Three spinless fermions on a ring with a sideways force

Three spinless fermions (ħ = m = 1) move in the continuum on a ring of circumference 6, with −3 ≤ x ≤ 3, in the potential v(x) = −0.5 cos(πx/3). They have the Gaussian repulsion w(r) = 2 exp(−r²) along the chord r = (6/π)|sin(πΔx/6)|. E is the lowest level without flux. What does a flux Φ of half a quantum do?

Bounds, including those on w and one-particle levels, are rounded outwards (lower ones down, upper ones up). Gaps come from the printed numbers.

The lowest one-particle levels are:
Φ | orbital | free wavenumber | energy to first order in v | certified at least
0 | 1 | 0 | 0 + 0 | −0.179
0 | 2, 3 | ±(1/3)π | 0.548 + 0 ± 0 | 0.510, 0.688
0 | 4, 5 | ±(2/3)π | 2.193 + 0 ± 0 | 2.207, 2.209
0 | 6, 7 | ±π | 4.935 + 0 ± 0 | 4.941, 4.941
½ | 1, 2 | ±(1/6)π | 0.137 + 0 ± 0.250 | −0.159, 0.317
½ | 3, 4 | ±(1/2)π | 1.234 + 0 ± 0 | 1.250, 1.274
Dropping w gives E ≥ −0.179 + 0.510 + 0.688 = 1.019, and w ≥ w(6/π) ≥ 0.052 for each of three pairs raises that to 1.175.

A preliminary trial state gives E ≤ 1.92. Bazley's inequality w ≥ P[P(w + c)⁻¹P]⁻¹P − c holds for any projection P and shift c > 0. If P keeps the orbital products with energy under the cutoff 1.92 + 3c, all others stay at or above 1.92, and a finite matrix gives the bound. Projected singly, the pairs in the orbitals (1,2,3), even or odd under exchange, would trade means for harmonic means:
pair | number | ⟨w⟩ | 1/⟨1/(w + 0.2)⟩ − 0.2
(1,2) odd | 1 | 0.700 − 0.385 ≈ 0.315 | 0.180
(1,3) odd | 1 | 0.449 − 0.216 ≈ 0.233 | 0.140
(2,3) odd | 1 | 0.545 − 0.146 ≈ 0.399 | 0.227
First order is about 1.019 + 0.315 + 0.233 + 0.399 ≈ 1.966. The cutoff 2.52 keeps one state and gives 1.608.

Rayleigh–Ritz gives upper bounds, and gaps are relative to w's effect, 0.892.
c | cutoff | states | lower | upper | gap | time
0.2 | 2.52 | 1 | 1.60 | 1.97 | 41% | 20 ms
0.3 | 2.82 | 5 | 1.66 | 1.96 | 34% | 20 ms
1.5 | 6.42 | 16 | 1.897 | 1.921 | 2.7% | 20 ms
3 | 10.92 | 43 | 1.91089 | 1.91167 | 0.087% | 30 ms
7 | 22.92 | 146 | 1.9114233 | 1.9114301 | 0.00076% | 40 ms
So 1.9114233 ≤ E ≤ 1.9114301.

The same method encloses the other state.
state | bound without w | main orbitals and weight | lower | upper | minus E
lowest level at Φ = ½ | 1.408 | (1,2,3), 98% | 2.3136445 | 2.3136509 | [0.4022144, 0.4022276]
The flux raises the ground state by between 0.4022144 and 0.4022276.

Other repulsions give:
w | ground state at Φ = 0 | at Φ = ½ | shift
0.2 exp(−r²) | [1.11451, 1.11452] | [1.50587, 1.50588] | [0.39135, 0.39137]
0.5 exp(−r²) | [1.25330, 1.25331] | [1.64739, 1.64740] | [0.39408, 0.39410]
exp(−r²) | [1.47886, 1.47888] | [1.87649, 1.87650] | [0.39761, 0.39764]
3 exp(−r²) | [2.32349, 2.32350] | [2.72842, 2.72843] | [0.40492, 0.40494]